Onsager's bound for 65 ions in an anisotropic harmonic trap

65 classical point ions move in three dimensions: 40 of kind A (charge q = 1) and 25 of kind B (charge q = 3). A pair at distance r has the energy qq′/r, and the trap gives each particle q(2x² + 3y² + 4z²)/2. Enclose the lowest energy E₀.

Bounds are rounded outwards (lower ones down, upper ones up), and the balanced spring constants down. Gaps come from the printed bounds.

Onsager's idea is to smear each charge over a ball of radius a. By Newton's theorem that can only lower the repulsions, and it adds the self-energy 3q²/(5a). The result is a charged fluid, whose energy is convex in its density, so it can't lie below the fluid's equilibrium.

The fluid. A uniform ellipsoid with charge Q = 115 cancels the trap if its semi-axes have the product 3Q/9 = 115/3 and its depolarizing factors are 2/9, 1/3 and 4/9. The semi-axes X, Y, Z = 4.54619, 3.29361, 2.56011 balance spring constants of 1.99999, 2.99998, 3.99998, just below the true ones, which keeps the bound valid. Its energy is 0.9Q² R_F(X², Y², Z²) = 11902.5 × 0.290132 ≈ 3453.296, with Carlson's elliptic integral.

Smearing also raises a particle's trap energy by (9/10)qa². The two costs are least at a³ = (1/3)q, when the ball has the fluid's density, and then total 0.9q²/a. The table uses the unrounded a.
kind | a | cost each | cost in all
A | 0.6934 | 1.29802 | 51.921
B | 1 | 8.1 | 202.500
Subtracting 254.421 gives E₀ ≥ 3198.87.

The best of 300 numerical descents gives 3198.87 ≤ E₀ ≤ 3202.05. Smearing adds 18.85 to each of its second moments Σqx², which the table compares with the fluid's.
axis | fluid's edge | farthest particle | fluid's moment | crystal's | smeared crystal's
x | 4.55 | 4.07 | 475.4 | 456.0 | 474.9
y | 3.29 | 2.73 | 249.5 | 231.6 | 250.5
z | 2.56 | 2.12 | 150.7 | 132.0 | 150.9

Overlapping balls account for 13.5% of the gap (uncertified, from unrounded values): 49 AA pairs within 1.39, the closest at 1.07 (1.2%); 130 AB pairs within 1.69, the closest at 1.35 (7.5%) and 55 BB pairs within 2.00, the closest at 1.64 (4.8%). The rest is the smeared crystal's energy above the fluid's. Relative to the correlation energy, 251.2, by which the crystal undercuts the 3453.296 of the fluid, the gap is 1.3%. Other shapes, each at its best size, do no better:
smearing | lower bound | gap
hollow spheres | 3186.1 | 6.3%
Gaussian clouds | 3190.2 | 4.7%
balls of one radius, 0.916 | 3192.87 | 3.7%

By the virial theorem the trap holds a third of E₀, so in any ground state its energy is between 1066.29 and 1067.35.